Charge transfer with five strictly correlated electrons on 11 sites of a honeycomb lattice

A finite lattice model has five electrons, at most one per site. Along two unit vectors at 60°, the sites are A (5,0), B (4,1), C (4,2), D (2,3), E (3,3), F (3,4), G (4,4), H (1,5), J (2,5), K (0,6), L (2,6):

      A
     B
      C
   D E
      F G
   H J
  K   L

The softened Coulomb pair energy 200/√(r² + 1) is rounded to w = 141, 100, 89, 71, 63, 55, 53, 49, 45, 43, 38, 35 at squared distances r² = 1, 3, 4, 7, 9, 12, 13, 16, 19, 21, 27, 31. For 0 ≤ x ≤ 0.8 the mean occupations are ρ = A 0.2 + x, B 0.3, C 0.4, D 0.2 + x, E 0.5, F 0.9 − x, G 1 − x, H 0.3, J 0.5, K 0.3, L 0.4. A plan is a mixture of configurations (lists of occupied sites) with these means, and V(x) is the least mean repulsion of any plan.

The pair energies are
    B   C   D   E   F   G   H   J   K   L
A 141 100  63  71  55  53  43  45  35  38
B     141  89 100  71  63  53  55  43  45
C         100 141 100  89  63  71  49  55
D             141 100  71 100  89  71  63
E                 141 100  89 100  63  71
F                     141 100 141  71 100
G                          71 100  55  89
H                             141 141 100
J                                 100 141
K                                      89

Lower bounds. For a potential u on the sites, let c be the least of repulsion minus summed u over the 462 configurations. Averaging over a plan gives V(x) ≥ c + Σ u_i ρ_i(x), a line of slope u_A + u_D − u_F − u_G. Each u below is optimal at the stated x, and a configuration that attains c is in brackets.
1. At x = 0, u = (0, 65, 144, 146, 238, 297, 197, 146, 229, 64, 138) has c = 864 − 878 = −14 (AEFGH) and Σuρ = 922.3 − 348x, so V ≥ 908.3 − 348x.
2. At x = 0.8, u = (45, 117, 127, 145, 181, 128, 56, 79, 110, 0, 33) has c = 894 − 598 = 296 (ABDEJ) and Σuρ = 477.5 + 6x, so V ≥ 773.5 + 6x.
3. Lines 1 and 2 cross at x ≈ 0.38, where u = (0, 57, 138, 127, 192, 217, 133, 107, 168, 16, 79) has c = 774 − 561 = 213 (ACDFL) and Σuρ = 674.5 − 223x, so V ≥ 887.5 − 223x.
4. Lines 1 and 3 cross at x ≈ 0.17, where u = (0, 62, 144, 109, 198, 254, 154, 109, 192, 24, 98) has c = 754 − 605 = 149 (ACFHL) and Σuρ = 754.7 − 299x, so V ≥ 903.7 − 299x.
5. Lines 2 and 3 cross at x ≈ 0.50, where u = (0, 57, 117, 125, 169, 154, 72, 105, 144, 14, 55) has c = 824 − 501 = 323 (ACDFH) and Σuρ = 513.7 − 101x, so V ≥ 836.7 − 101x.
6. Lines 1 and 4 cross at x ≈ 0.09, where u = (0, 62, 139, 142, 231, 292, 192, 142, 225, 62, 136) has c = 858 − 851 = 7 (ADFGJ) and Σuρ = 901 − 342x, so V ≥ 908 − 342x.
7. Lines 3 and 4 cross at x ≈ 0.21, where u = (0, 57, 144, 125, 198, 227, 138, 109, 176, 18, 82) has c = 864 − 672 = 192 (ACDFJ) and Σuρ = 699.9 − 240x, so V ≥ 891.9 − 240x.
8. Lines 3 and 5 cross at x ≈ 0.42, where u = (0, 57, 119, 127, 173, 176, 92, 107, 146, 16, 57) has c = 824 − 529 = 295 (ACDFH) and Σuρ = 559.7 − 141x, so V ≥ 854.7 − 141x.
9. Lines 2 and 5 cross at x ≈ 0.59, where u = (26, 83, 100, 111, 154, 137, 56, 88, 124, 0, 38) has c = 751 − 389 = 362 (ABEHL) and Σuρ = 452.2 − 56x, so V ≥ 814.2 − 56x.
10. Lines 3 and 7 cross at x ≈ 0.26, where u = (0, 57, 140, 125, 194, 219, 134, 105, 168, 14, 78) has c = 864 − 652 = 212 (ACDFJ) and Σuρ = 677.1 − 228x, so V ≥ 889.1 − 228x.
11. Lines 2 and 9 cross at x ≈ 0.66, where u = (33, 105, 114, 133, 169, 132, 55, 82, 113, 0, 32) has c = 815 − 485 = 330 (ABDFH) and Σuρ = 462.5 − 21x, so V ≥ 792.5 − 21x.
12. Lines 3 and 10 cross at x = 0.32, where u = (0, 57, 139, 127, 193, 218, 134, 107, 169, 16, 80) has c = 774 − 564 = 210 (ACDFL) and Σuρ = 678.2 − 225x, so V ≥ 888.2 − 225x.
13. Lines 9 and 11 cross at x = 0.62, where u = (26, 98, 114, 126, 169, 132, 55, 82, 113, 0, 32) has c = 751 − 407 = 344 (ABEHL) and Σuρ = 457.6 − 35x, so V ≥ 801.6 − 35x.
14. Lines 2 and 11 cross at x ≈ 0.70, where u = (44, 116, 125, 144, 180, 129, 55, 79, 110, 0, 32) has c = 894 − 594 = 300 (ABDEJ) and Σuρ = 475 + 4x, so V ≥ 775 + 4x.

Upper bounds. At both ends, and wherever the highest line changes, a plan attains it:
x = 0: 0.2 AEFGJ + 0.2 CFGHL + 0.1 BDFGJ + 0.1 BEFGH + 0.1 BEGJK + 0.1 CDFGL + 0.1 CFGJK + 0.1 EFGKL costs 0.2·947 + 0.2·908 + 0.1·920 + 0.1·929 + 0.1·779 + 0.1·908 + 0.1·917 + 0.1·920 = 908.3.
Lines 1 and 6, x = 0.3/6 = 0.05: 0.15 AEFGJ + 0.15 BEGJK + 0.15 CDFGL + 0.15 CFGHL + 0.1 AEFGH + 0.1 BDFGJ + 0.1 CFGJK + 0.05 BEFHL + 0.05 EFGKL costs 0.15·947 + 0.15·779 + 0.15·908 + 0.15·908 + 0.1·864 + 0.1·920 + 0.1·917 + 0.05·870 + 0.05·920 = 890.9.
Lines 6 and 4, x = 4.3/43 = 0.1: 0.2 BEGJK + 0.2 CDFGL + 0.1 ADFGJ + 0.1 AEFGH + 0.1 AEFGJ + 0.1 BEFHL + 0.1 CFGHL + 0.1 CFGJK costs 0.2·779 + 0.2·908 + 0.1·858 + 0.1·864 + 0.1·947 + 0.1·870 + 0.1·908 + 0.1·917 = 873.8.
Lines 4 and 7, x = 11.8/59 = 0.2: 0.3 BEGJK + 0.2 CDFGL + 0.1 ACFHL + 0.1 ADFGJ + 0.1 AEFGH + 0.1 AEFHL + 0.1 CDFGJ costs 0.3·779 + 0.2·908 + 0.1·754 + 0.1·858 + 0.1·864 + 0.1·808 + 0.1·1002 = 843.9.
Lines 7 and 10, x = 2.8/12 = 7/30: 0.3 BEGJK + 7/30 CDFGL + 0.1 ADFGJ + 0.1 AEFHL + 1/15 ACDFJ + 1/15 ACFHL + 1/15 AEFGH + 1/30 AEGHJ + 1/30 CDFGH costs 0.3·779 + (7/30)·908 + 0.1·858 + 0.1·808 + (1/15)·864 + (1/15)·754 + (1/15)·864 + (1/30)·813 + (1/30)·935 = 835.9.
Lines 10 and 12, x = 0.9/3 = 0.3: 0.3 BEGJK + 0.2 ACDFL + 0.1 ADFGJ + 0.1 AEFHL + 0.1 AEGHJ + 0.1 CDFGH + 0.1 CDFGL costs 0.3·779 + 0.2·774 + 0.1·858 + 0.1·808 + 0.1·813 + 0.1·935 + 0.1·908 = 820.7.
Lines 12 and 3, x = 0.7/2 = 0.35: 0.25 ACDFL + 0.25 BEGJK + 0.1 ADFGJ + 0.1 AEFHL + 0.1 CDFGH + 0.05 ADEGJ + 0.05 AEGHJ + 0.05 BEGHL + 0.05 CDGJK costs 0.25·774 + 0.25·779 + 0.1·858 + 0.1·808 + 0.1·935 + 0.05·833 + 0.05·813 + 0.05·781 + 0.05·795 = 809.45.
Lines 3 and 8, x = 32.8/82 = 0.4: 0.3 ACDFL + 0.3 BEGJK + 0.1 ADEGJ + 0.1 ADFGH + 0.1 AEGHJ + 0.1 CDFHL costs 0.3·774 + 0.3·779 + 0.1·833 + 0.1·797 + 0.1·813 + 0.1·881 = 798.3.
Lines 8 and 5, x = 18/40 = 0.45: 0.25 ACDFL + 0.25 BEGJK + 0.15 ADEGJ + 0.1 ACDFH + 0.1 ADFHL + 0.05 AEGHJ + 0.05 BEGHL + 0.05 CDGJK costs 0.25·774 + 0.25·779 + 0.15·833 + 0.1·824 + 0.1·762 + 0.05·813 + 0.05·781 + 0.05·795 = 791.25.
Lines 5 and 9, x = 22.5/45 = 0.5: 0.3 BEGJK + 0.2 ACDFL + 0.2 ADEGJ + 0.1 ACDFH + 0.1 ACDHL + 0.1 ADFHL costs 0.3·779 + 0.2·774 + 0.2·833 + 0.1·824 + 0.1·725 + 0.1·762 = 786.2.
Lines 9 and 13, x = 12.6/21 = 0.6: 0.2 ACDFL + 0.2 ADEGJ + 0.1 ABEHL + 0.1 ACDFH + 0.1 ACDJK + 0.1 ADEHL + 0.1 BDGJK + 0.1 BEGJK costs 0.2·774 + 0.2·833 + 0.1·751 + 0.1·824 + 0.1·723 + 0.1·779 + 0.1·736 + 0.1·779 = 780.6.
Lines 13 and 11, x = 9.1/14 = 0.65: 0.2 ACDFL + 0.2 ADEGJ + 0.15 ABEHL + 0.15 ACDJK + 0.1 BDGJK + 0.05 ACDFH + 0.05 ADEGH + 0.05 ADEJK + 0.05 BDEHL costs 0.2·774 + 0.2·833 + 0.15·751 + 0.15·723 + 0.1·736 + 0.05·824 + 0.05·802 + 0.05·778 + 0.05·851 = 778.85.
Lines 11 and 14, x = 17.5/25 = 0.7: 0.2 ACDFL + 0.2 ACDJK + 0.1 ABDGJ + 0.1 ABEHL + 0.1 ADEGH + 0.1 ADEGJ + 0.1 ADEJK + 0.1 BDEHL costs 0.2·774 + 0.2·723 + 0.1·769 + 0.1·751 + 0.1·802 + 0.1·833 + 0.1·778 + 0.1·851 = 777.8.
Lines 14 and 2, x = 1.5/2 = 0.75: 0.25 ACDJK + 0.15 ACDFL + 0.15 ADEHL + 0.1 ABDEJ + 0.1 ABDGJ + 0.05 ABEHL + 0.05 ADEGH + 0.05 ADEGJ + 0.05 ADEGK + 0.05 BDEHL costs 0.25·723 + 0.15·774 + 0.15·779 + 0.1·894 + 0.1·769 + 0.05·751 + 0.05·802 + 0.05·833 + 0.05·723 + 0.05·851 = 778.
x = 0.8: 0.2 ABDEJ + 0.2 ACDJK + 0.2 ADEHL + 0.1 ABDGJ + 0.1 ACDFL + 0.1 ACDHL + 0.1 ADEGK costs 0.2·894 + 0.2·723 + 0.2·779 + 0.1·769 + 0.1·774 + 0.1·725 + 0.1·723 = 778.3.
Mixing neighbouring plans attains it in between, so V is exact throughout. Its greatest sag below its end-to-end chord is 45, and relative to that the largest gap was 60% with 2 lines, 22% with 3 or 4, 9.1% with 5 to 8, 2.8% with 9 or 10, 0.93% with 11 or 12 and 0.21% with 13.

At a kink two potentials are optimal, so their difference stops a combination of counts n from fluctuating:
x | slope | in every optimal plan
0.05 | −348 → −342 | 5n(A) + 3n(KL) + 2n(B) + n(DHJ) − 2n(E) = 4, and also n(BCEFG) = 3
0.1 | −342 → −299 | 43n(C) + 38n(AB) + 5n(DEHJ) = 48, and also n(ABC) = 1
0.2 | −299 → −240 | 16n(D) − 5n(B) − 6n(K) − 16n(GJL) − 27n(F) = −43, and also n(BF) = 1
7/30 | −240 → −228 | n(ABD) − n(FJ) = 0
0.3 | −228 → −225 | 3n(CEF) + 2n(ABG) + n(J) = 8, and also n(CEFJ) = 2
0.35 | −225 → −223 | n(ABDHK) = 2
0.4 | −223 → −141 | 41n(FG) + 22n(JL) + 19n(CE) = 82, and also n(CEFG) = 2
0.45 | −141 → −101 | n(AB) − n(E) − 9n(G) − 10n(F) = −9, and also n(FG) = 1
0.5 | −101 → −56 | 43n(AB) + 3n(DK) + 2n(E) + n(G) − 3n(J) = 46, and also n(AB) = 1
0.6 | −56 → −35 | 26n(J) + 21n(HL) + 20n(F) + 16n(G) + 15n(AK) + n(C) = 57, and also n(BCDE) = 2
0.65 | −35 → −21 | n(ABD) = 2
0.7 | −21 → 4 | 14n(FHJ) + 11n(GKL) = 25
0.75 | 4 → 6 | n(C) − n(HJK) − 2n(F) = −1
For any bias b between −223 and −141, V(x) − bx is least at x = 0.4.